Two qubits with Heisenberg exchange, and two modes with transverse coupling

With Pauli matrices X, Y, Z and untruncated oscillators a and b, in units of a's quantum,
H = 0.5(Z₁ + Z₂) + 0.25(X₁X₂ + Y₁Y₂ + Z₁Z₂) + a†a + 1.5b†b + 0.5(X₁ + X₂)(a + a†) + 0.3(X₁ − X₂)(b + b†).
Bound the ground energy E from below, by sums of squares and by constraints on the ground state's moments.

Bounds are rounded outwards (lower ones down, upper ones up). Gaps and percentages come from the printed numbers, unless stated otherwise.

H is real and commutes with Z₁Z₂(−1)^(a†a + b†b) and the relabelling (2 → 1, 1 → 2, b → −b). A Ritz state with up to 10 quanta gives E ≤ −1.19340397, which is S ≈ 0.443 below the uncoupled level at −0.750. Dropping the squares A†A with A = 0.5(X₁ + X₂) + a and 1.5A†A with A = 0.2(X₁ − X₂) + b leaves −0.62 + 0.5(Z₁ + Z₂) − 0.13X₁X₂ + 0.25(Y₁Y₂ + Z₁Z₂), so E ≥ −1.4398, a gap of 0.56 S.

Any other squares A†A may be dropped too, if what remains acts on the qubits alone. Letting A combine a, a†, b, b† and qubit operators of the same symmetry gives −1.2239, closing 88% of that gap. Further terms in A, the best pair first, with the runners-up in brackets:
Z₁Z₂a and Z₁Z₂a†: −1.2101, 93% closed (in their place, the pair with X₁X₂a would reach about −1.2115 and that with Y₁Y₂a −1.2160).
X₁X₂a and X₁X₂a†: −1.2019, 97% closed (in their place, the pair with Y₁Y₂a would reach about −1.2019 and that with (Z₁a + Z₂a) −1.2046).
Y₁Y₂a and Y₁Y₂a†: −1.1991, 98% closed (in their place, the pair with (Z₁a − Z₂a) would reach about −1.1998 and that with (Z₁a + Z₂a) −1.2002).
(Z₁a − Z₂a) and (Z₁a† − Z₂a†): −1.1958, 99% closed (in their place, the pair with Z₁Z₂b would reach about −1.1973 and that with Y₁Y₂b −1.1983).
(Z₁a + Z₂a) and (Z₁a† + Z₂a†): −1.1951, 99% closed (in their place, the pair with (i(X₁Y₂a + Y₁X₂a)) would reach about −1.1951 and that with X₁X₂b −1.1956).

Pruned and rounded, such a certificate is H = R + Σ Qᵢⱼvᵢ†vⱼ, with Q positive semidefinite and given by its lower triangle:
v = (X₁ + X₂, i(Y₁ + Y₂), X₁Z₂ + Z₁X₂, i(Y₁Z₂ + Z₁Y₂), a, a†, X₁X₂a, Y₁Y₂a, Y₁Y₂a†, Z₁Z₂a†),
Q = [0.193; −0.102, 0.165; 0.047, −0.013, 0.022; −0.042, 0.085, −0.016, 0.09; 0.174, −0.051, 0.031, −0.001, 0.297; 0.014, −0.034, 0.002, −0.015, 0, 0.009; 0.169, −0.032, 0.058, −0.021, 0.067, 0, 0.284; 0.008, −0.045, 0.019, −0.128, −0.025, 0, 0.017, 0.265; 0.043, −0.113, −0.005, −0.045, −0.002, 0.025, −0.002, 0, 0.093; 0.028, −0.079, −0.007, −0.03, −0.002, 0.017, −0.002, 0, 0.067, 0.052].
v = (X₁ − X₂, b),
Q = [0.061; 0.3, 1.5].
Expanding reproduces H's terms with oscillators, for example:
X₁a: 0.174 + 0.014 + 0.169 + 0.128 + 0.045 − 0.03 = 0.5
X₁b: 0.3
a†a: 0.297 + 0.009 + 0.284 + 0.265 + 0.093 + 0.052 = 1
b†b: 1.5
iY₁a: 0.051 − 0.034 + 0.045 − 0.113 + 0.058 − 0.007 = 0
X₁Z₂a: 0.032 − 0.079 + 0.031 + 0.002 + 0.019 − 0.005 = 0
iY₁Z₂a: 0.008 − 0.043 + 0.028 + 0.001 − 0.015 + 0.021 = 0
X₁X₂a†a: 2·0.067 − 2·0.067 = 0
Y₁Y₂a²: −0.002 + 0.002 = 0
Y₁Y₂a†a: −2·0.025 + 2·0.025 = 0
What remains is R = −1.216 − 0.008X₁X₂ − 0.006Y₁Y₂ − 0.004Z₁Z₂, whose lowest eigenvalue gives E ≥ −1.226. This short version closes 87% of the first gap.

Allowing every A that is linear in the oscillators is the same as minimizing ⟨H⟩ over moments of degree 2 with all ⟨A†A⟩ ≥ 0, and gives −1.1945. An eigenstate also has ⟨[H, O]⟩ = 0, which that optimum violates. Of the most violated cases, these four gain most, with shares from unrounded bounds:
[H, X₁X₂b²] = 0.6(X₁b − X₂b) − 3X₁X₂b² + i(X₁Y₂b² + Y₁X₂b²) has the mean 0.022. Imposed alone, it closes 4.6% of what is left.
[H, X₁b] = −0.3 + 0.3X₁X₂ − 1.5X₁b + iY₁b + 0.5i(Y₁Z₂b − Z₁Y₂b) has the mean 0.0044. Imposed alone, it closes 2.6% of what is left.
[H, iY₁Z₂b] = −0.3(Y₁Y₂ + Z₁Z₂) + 0.5(X₁b − X₂b) + X₁Z₂b − 1.5iY₁Z₂b + Y₁Y₂ab + Y₁Y₂a†b − Z₁Z₂ab − Z₁Z₂a†b − 0.6(Y₁Y₂b² + Y₁Y₂b†b + Z₁Z₂b² + Z₁Z₂b†b) has the mean −0.0042. Imposed alone, it closes 1.1% of what is left.
[H, X₁a] = −0.5 − 0.5X₁X₂ − X₁a + iY₁a + 0.5i(Y₁Z₂a − Z₁Y₂a) has the mean 0.0025. Imposed alone, it closes under 1% of what is left.
A ground state has ⟨O†[H, O]⟩ ≥ 0 as well, since O cannot lower its energy. The cases that limit the fourth moments are
O = a²: ⟨X₁a†²a + X₂a†²a + 2a†²a²⟩ ≤ 0.
O = ab: ⟨0.3(X₁a†b†a − X₂a†b†a) + 0.5(X₁a†b†b + X₂a†b†b) + 2.5a†b†ab⟩ ≤ 0.
O = b²: ⟨0.6(X₁b†²b − X₂b†²b) + 3b†²b²⟩ ≤ 0.

In the table O runs over the products whose commutator fits the degree, and ⟨Oᵢ†[H, Oⱼ]⟩ is a positive matrix.
constraints | moments | lower bound | gap/S | time
degree 2: squares | 38 | −1.1945 | 0.0025 | 20 ms
and [H, O] | 38 | −1.19419 | 0.0018 | 20 ms
and O†[H, O] | 38 | −1.19418 | 0.0018 | 50 ms
degree 4: squares alone | 157 | −1.1945 | 0.0025 | 0.1 s
and O†[H, O] for O = a², ab, b² | 157 | −1.193445 | 9.3e-5 | 0.1 s
and [H, O] | 157 | −1.193427 | 5.2e-5 | 0.1 s
and O†[H, O] | 157 | −1.19340399 | 4.5e-8 | 0.8 s
Squares of degree 4 alone gain nothing, as their quartic terms cannot cancel. The solver's residuals are bounded with the ground state's ‖aᵏψ‖ ≤ 1 and ‖bᵏψ‖ ≤ 0.4ᵏ, which follow from taking those powers for O. Maximizing ⟨H⟩ under the last row's constraints gives E ≤ −1.1934039 with no trial state.

With ⟨H⟩ held below the Ritz bound, the sixth row encloses these moments of the equal mixture of ground states:
moment | first row's optimum (uncertified) | proved
⟨Z₁⟩ | −0.727 | [−0.7278, −0.7277]
⟨X₁X₂⟩ | 0.366 | [0.3662, 0.3665]
⟨Y₁Y₂⟩ | −0.053 | [−0.0537, −0.0535]
⟨Z₁Z₂⟩ | 0.557 | [0.5577, 0.5580]
⟨X₁a⟩ | −0.497 | [−0.4952, −0.4949]
⟨X₁b⟩ | −0.108 | [−0.1056, −0.1055]
⟨a²⟩ | 0.497 | [0.4949, 0.4952]
⟨a†a⟩ | 0.383 | [0.3799, 0.3802]
⟨b†b⟩ | 0.037 | [0.0355, 0.0356]